Density-matrix bounds for H₂CBCH₂ as the B–C1 bond stretches, (5e, 6o)

The model geometry is D2, with these bond lengths in Å: each B–C 1.44; C1–H1, C1–H2, C2–H3, C2–H4 1.09. Angles: C1–B–C2 180°, H1–C1–B 122°. Dihedrals: H1–C1–C2–H3 29°, H2–C1–C2–H3 −151°. From there B–C1 is set to r = 1.2, 1.44, 1.7, 2.1 and 2.4 Å, the pieces moving rigidly. At each point H is the Coulomb Hamiltonian of 5 electrons in the 6 natural orbitals of a ²B CASSCF/cc-pVDZ solution, with 8 inner orbitals (6 a, 2 b) kept full. This finite model is defined by its integrals in double precision, and its lower bounds say nothing about the continuum.

Orbitals at 1.44 Å (C2 labels; main atomic weights):
1 (a): σ(B–C1); C1 2p 42%, B 2p 24%, B 2s 19%
2 (b): π(B–C); B 2p 44%, C1 2p 34%
3 (b): nonbonding; C2 2p 55%, C1 2p 38%
4 (b): π*(B–C); B 2p 55%, C1 2p 25%
5 (a): σ*(B–C1); B 2s 42%, C1 2p 20%, C1 2s 20%
6 (b): nonbonding; B 2p 62%, H1/H2 1s 11%, non-valence 16%

E(r) is H's lowest doublet eigenvalue, in millihartree (mEh) from −102.651 hartree. The correlation energy will mean its depth below Φ, the high-spin determinant of these orbitals with most weight in that state. How do the lower bounds hold up along this path, and what do they prove about its shape?

Energy bounds are rounded outwards (lower ones down, upper ones up). The gaps and percentages that follow come from the printed numbers.

⟨H⟩ is linear in the one- and two-electron density matrices (the moments), so its minimum under conditions that every state obeys is a lower bound, here certified in interval arithmetic. The minimizing moments are called the optimum. With annihilators a, occupations n = a†a and their total N, ⟨B†B⟩ ≥ 0 for any linear combination B of monomials aa (D), a†a† (Q) or a†a (G). For aaa (T1) or a†aa (T2), the three-electron terms cancel in ⟨B†B + BB†⟩ ≥ 0. With S_z = S = 1/2, the sum rules are ⟨X(N↑ − 3)⟩ = ⟨X(N↓ − 2)⟩ = ⟨XS₊⟩ = 0 for X = 1 or a†a.

Full CI gives the trial state Ψ (²B), which is numerically exact, so the gaps below are the lower bounds' own slack.
r | natural occupations | weight of Φ | correlation energy | E ≤
1.2 Å | 1.98 1.96 1.00 0.04 0.01 0.01 | 0.97 | 42.7 | 3.100
1.44 Å | 1.98 1.92 1.00 0.07 0.02 0.01 | 0.93 | 63.2 | −63.207
1.7 Å | 1.97 1.91 1.00 0.09 0.03 0.01 | 0.92 | 62.5 | −41.620
2.1 Å | 1.92 1.91 1.00 0.09 0.08 0.01 | 0.91 | 65.8 | 23.917
2.4 Å | 1.91 1.84 1.00 0.16 0.09 0.00 | 0.86 | 80.5 | 67.091

Lower bounds, with each gap as a share of the correlation energy:
r | DQ | DQG | DQG+T1 | DQG+T1+T2
1.2 Å | −68.3 (167%) | −0.15 (7.6%) | 2.041 (2.5%) | 3.068 (0.075%)
1.44 Å | −153.1 (142%) | −67.64 (7.0%) | −64.607 (2.2%) | −63.300 (0.15%)
1.7 Å | −147.3 (169%) | −45.65 (6.4%) | −42.679 (1.7%) | −41.744 (0.20%)
2.1 Å | −158.5 (277%) | 19.53 (6.7%) | 22.956 (1.5%) | 23.839 (0.12%)
2.4 Å | −201 (333%) | 62.27 (6.0%) | 66.029 (1.3%) | 67.007 (0.10%)
mean seconds | 0.1 | 0.2 | 0.4 | 2.6

Next is the DQG optimum, uncertified. An eigenvalue is the least value of a condition's mean square over B with coefficients of norm 1 (– if above −10⁻⁵).
r | DQG gap | largest difference from Ψ's occupations | T1 eigenvalue | T2 eigenvalue | gap closed by T1
1.2 Å | 3.25 | 0.0074 | −0.0035 | −0.0052 | 67%
1.44 Å | 4.433 | 0.0094 | −0.0046 | −0.0064 | 68%
1.7 Å | 4.03 | 0.0098 | −0.0043 | −0.0068 | 74%
2.1 Å | 4.387 | 0.012 | −0.0088 | −0.014 | 78%
2.4 Å | 4.821 | 0.018 | −0.013 | −0.021 | 78%

At 1.44 Å, Ψ has the leading weights |221000⟩ 0.925, |211100⟩ 0.041, |201200⟩ 0.011 (digits are occupations of that point's natural orbitals, in order). The DQG optimum violates T1, for example on orbitals 1 [σ(B–C1)], 5 [σ*(B–C1)] and 6 [nonbonding]. Take B₁ = a₆↓a₆↑a₅↑ and B₂ = a₅↑a₁↓a₁↑ (braces are anticommutators).
rounded mean of | Ψ | DQG
{B₁†, B₁} = n₅↑n₆↑n₆↓ + (1−n₅↑)(1−n₆↑)(1−n₆↓) = 1 − n₅↑ − n₆↑ − n₆↓ + n₅↑n₆↑ + n₅↑n₆↓ + n₆↑n₆↓ | 0.9813 | 0.9822
{B₂†, B₂} = n₁↑n₁↓n₅↑ + (1−n₁↑)(1−n₁↓)(1−n₅↑) | 0.0019 | 0.0015
{B₁†, B₂} = [n₅↑ + (1−n₅↑)]a†₆↑a†₆↓a₁↓a₁↑ = a†₆↑a†₆↓a₁↓a₁↑ | −0.0377 | −0.0627
In the last column the cross term's size exceeds the Cauchy–Schwarz limit √(0.9822×0.0015) = 0.0384. For B = B₁ + 11B₂, ⟨B†B + BB†⟩ = 0.9822 + 121×0.0015 − 22×0.0627 = −0.2157, against 0.3818 in Ψ. Alone, this 2×2 block gives E ≥ −67.33, closing 7.0% of the gap.

That optimum also violates T2, for example on orbitals 1 [σ(B–C1)], 5 [σ*(B–C1)] and 6 [nonbonding]. Take B₁ = a†₁↓a₆↑a₅↑ and B₂ = a†₆↓a₅↑a₁↑.
rounded mean of | Ψ | DQG
{B₁†, B₁} = (1−n₁↓)n₅↑n₆↑ + n₁↓(1−n₅↑)(1−n₆↑) = n₁↓ − n₁↓n₅↑ − n₁↓n₆↑ + n₅↑n₆↑ | 0.9794 | 0.9819
{B₂†, B₂} = n₁↑n₅↑(1−n₆↓) + (1−n₁↑)(1−n₅↑)n₆↓ | 0.0025 | 0.0022
{B₁†, B₂} = [n₅↑ + (1−n₅↑)]a†₆↑a†₆↓a₁↓a₁↑ = a†₆↑a†₆↓a₁↓a₁↑ | −0.0377 | −0.0627
In the last column the cross term's size exceeds the Cauchy–Schwarz limit √(0.9819×0.0022) = 0.0465. For B = B₁ + 12B₂, ⟨B†B + BB†⟩ = 0.9819 + 144×0.0022 − 24×0.0627 = −0.2061, against 0.4346 in Ψ. Alone, this 2×2 block gives E ≥ −67.52, closing 2.7% of the gap.

At 2.4 Å, where the DQG gap is largest in mEh, Ψ has the leading weights |221000⟩ 0.860, |201200⟩ 0.058, |021020⟩ 0.035. The DQG optimum violates T1, for example on orbitals 1 [π(B–C2)], 2 [σ(B–C1)], 4 [σ*(B–C1)] and 5 [π*(B–C2)]. Take B₁ = a₄↑a₁↓a₁↑ and B₂ = a₅↑a₂↓a₁↑.
rounded mean of | Ψ | DQG
{B₁†, B₁} = n₁↑n₁↓n₄↑ + (1−n₁↑)(1−n₁↓)(1−n₄↑) = 1 − n₁↑ − n₁↓ − n₄↑ + n₁↑n₁↓ + n₁↑n₄↑ + n₁↓n₄↑ | 0.118 | 0.108
{B₂†, B₂} = n₁↑n₂↓n₅↑ + (1−n₁↑)(1−n₂↓)(1−n₅↑) | 0.007 | 0.001
{B₁†, B₂} = [n₁↑ + (1−n₁↑)]a†₁↓a†₄↑a₅↑a₂↓ = a†₁↓a†₄↑a₅↑a₂↓ | 0.024 | 0.028
In the last column the cross term's size exceeds the Cauchy–Schwarz limit √(0.108×0.001) = 0.010. For B = B₁ − 3B₂, ⟨B†B + BB†⟩ = 0.108 + 9×0.001 − 6×0.028 = −0.051, against 0.037 in Ψ. Alone, this 2×2 block gives E ≥ 62.44, closing 3.5% of the gap.

That optimum also violates T2, for example on orbitals 1 [π(B–C2)], 2 [σ(B–C1)], 4 [σ*(B–C1)] and 5 [π*(B–C2)]. Take B₁ = a†₅↓a₄↑a₁↓ and B₂ = a†₅↓a₅↑a₂↓.
rounded mean of | Ψ | DQG
{B₁†, B₁} = n₁↓n₄↑(1−n₅↓) + (1−n₁↓)(1−n₄↑)n₅↓ = n₅↓ + n₁↓n₄↑ − n₁↓n₅↓ − n₄↑n₅↓ | 0.118 | 0.110
{B₂†, B₂} = n₂↓n₅↑(1−n₅↓) + (1−n₂↓)(1−n₅↑)n₅↓ | 0.008 | 0.001
{B₁†, B₂} = [(1−n₅↓) + n₅↓]a†₁↓a†₄↑a₅↑a₂↓ = a†₁↓a†₄↑a₅↑a₂↓ | 0.024 | 0.028
In the last column the cross term's size exceeds the Cauchy–Schwarz limit √(0.110×0.001) = 0.010. For B = B₁ − 3B₂, ⟨B†B + BB†⟩ = 0.110 + 9×0.001 − 6×0.028 = −0.049, against 0.046 in Ψ. Alone, this 2×2 block gives E ≥ 62.32, closing 1.0% of the gap.

One point's lower bound and another's upper bound enclose E(2.4 Å) − E(1.44 Å), which the trial energies put at 130.298.
conditions | at least | at most | width over that
DQG | 62.27 − (−63.207) = 125.477 | 67.091 − (−67.64) = 134.731 | 7.1%
DQG+T1 | 66.029 − (−63.207) = 129.236 | 67.091 − (−64.607) = 131.698 | 1.9%
DQG+T1+T2 | 67.007 − (−63.207) = 130.214 | 67.091 − (−63.300) = 130.391 | 0.14%
DQG proves that 1.44 Å is the lowest of these points in this orbital space, whereas DQ cannot rule out 1.2 Å, 1.7 Å, 2.1 Å or 2.4 Å.